Two-mode Rabi model: sixth level of a sector

A doublet (σz = ±1, σ₊ = σ₋† = |↑⟩⟨↓|) couples to untruncated oscillators a and b. In units of a's quantum,
H = a†a + b†b + 0.25σz + 0.1(ab + a†b†)(σ₊ + σ₋).
Enclose the sixth-lowest eigenvalue E among the states that H connects to |0,0,↓⟩ (no quanta in a, none in b).

Bounds are rounded outwards (lower ones down, upper ones up). Gaps and percentage errors come from the printed numbers.

abσ₊ annihilates |0,0,↓⟩, and a†b†σ₊ and a†b†σ₋ alternately generate |0,0,↓⟩, |1,1,↑⟩, |2,2,↓⟩, |3,3,↑⟩, |4,4,↓⟩, …. In this chain d(n) = ⟨n|H|n⟩ and β(n) = ⟨n−1|H|n⟩², counting sites from 0.
|2j,2j,↓⟩: d(2j) = 2j + 2j − 0.25 = 4j − 0.25, β(2j) = 0.01(2j)².
|2j+1,2j+1,↑⟩: d(2j+1) = (2j+1) + (2j+1) + 0.25 = 4j + 2.25, β(2j+1) = 0.01(2j+1)².
Thus d = −0.25, 2.25, 3.75, 6.25, 7.75, 10.25, 11.75, 14.25, … and β = 0, 0.01, 0.04, 0.09, 0.16, 0.25, 0.36, 0.49, ….

For any weight q > 0, a link can lower the energy by at most qψ(n)² + (β/q)ψ(n−1)², by a completed square. So H ≥ diag R, with R(n) = d(n) − q(n) − β(n+1)/q(n+1) and q(0) = 0. For the tail, q(2j) = 0.2(2j) and q(2j+1) = 0.5(2j+1) give
R(2j) = 4j − 0.25 − 0.2(2j) − 0.02(2j+1) = 3.56j − 0.27,
R(2j+1) = 4j + 2.25 − 0.5(2j+1) − 0.05(2j+2) = 2.9j + 1.65.
Beyond site 8, R(n) ≥ R(9) = 13.25 ≥ x = 10.118, so there the pivots of H − x, eliminated inwards by p(n) = d(n) − x − β(n+1)/p(n+1), are at least q(n). From q(9) = 4.5, rounding down:
p(8): 5.632 − 0.81/4.5 → 5.452
p(7): 4.132 − 0.64/5.452 → 4.014
p(6): 1.632 − 0.49/4.014 → 1.509
p(5): 0.132 − 0.36/1.509 → −0.107
p(4): −2.368 + 0.25/0.107 → −0.032
p(3): −3.868 + 0.16/0.032 → 1.132
p(2): −6.368 − 0.09/1.132 → −6.448
p(1): −7.868 + 0.04/6.448 → −7.862
p(0): −10.368 + 0.01/7.862 → −10.367
With five negative pivots, Sylvester's law of inertia allows at most five levels below x, so E ≥ 10.118.

Cutting the chain after site 8 can only raise each level (Ritz). At x = 10.12, rounding up:
p(8): 5.63 → 5.63
p(7): 4.13 − 0.64/5.63 → 4.017
p(6): 1.63 − 0.49/4.017 → 1.509
p(5): 0.13 − 0.36/1.509 → −0.108
p(4): −2.37 + 0.25/0.108 → −0.055
p(3): −3.87 + 0.16/0.055 → −0.96
p(2): −6.37 + 0.09/0.96 → −6.276
p(1): −7.87 + 0.04/6.276 → −7.863
p(0): −10.37 + 0.01/7.863 → −10.368
Six are negative, so E < 10.12.

Likewise, with more digits and enough sites to converge, for levels 1 to 7:
level | uncoupled | lower | upper
1 | −0.25 | −0.2541 | −0.2540
2 | 2.25 | 2.2273 | 2.2274
3 | 3.75 | 3.7404 | 3.7405
4 | 6.25 | 6.1809 | 6.1810
5 | 7.75 | 7.7540 | 7.7541
6 | 10.25 | 10.1188 | 10.1189
7 | 11.75 | 11.7820 | 11.7821
Levels 2 and 3 stay at least 1.51 apart.

Levels 5 to 7 have the mean spacing D ≈ 2.01. Each row is a separate certificate, whose pivots keep more digits than the worked ones.
last site kept | lower (pivots) | upper (chain cut there) | gap/D | time
5 | 10.06 | 10.35 | 0.14 | 4 ms
6 | 10.116 | 10.134 | 0.0090 | 3 ms
7 | 10.1176 | 10.1194 | 9.0e-4 | 4 ms
8 | 10.118859 | 10.118875 | 8.0e-6 | 4 ms
9 | 10.11886537 | 10.11886592 | 2.7e-7 | 4 ms
10 | 10.1188658082 | 10.1188658108 | 1.3e-9 | 3 ms

The uncertified eigenvector's largest weights are 82.7% on |5,5,↑⟩, 13.1% on |6,6,↓⟩ and 3.8% on |4,4,↓⟩, with ⟨a†a⟩ ≈ 5.10, ⟨b†b⟩ ≈ 5.10 and ⟨σz⟩ ≈ 0.662. Second-order perturbation theory about site 5 gives 10.25 + 0.25/2.5 − 0.36/1.5 ≈ 10.1100, which is too low by 0.44% of D.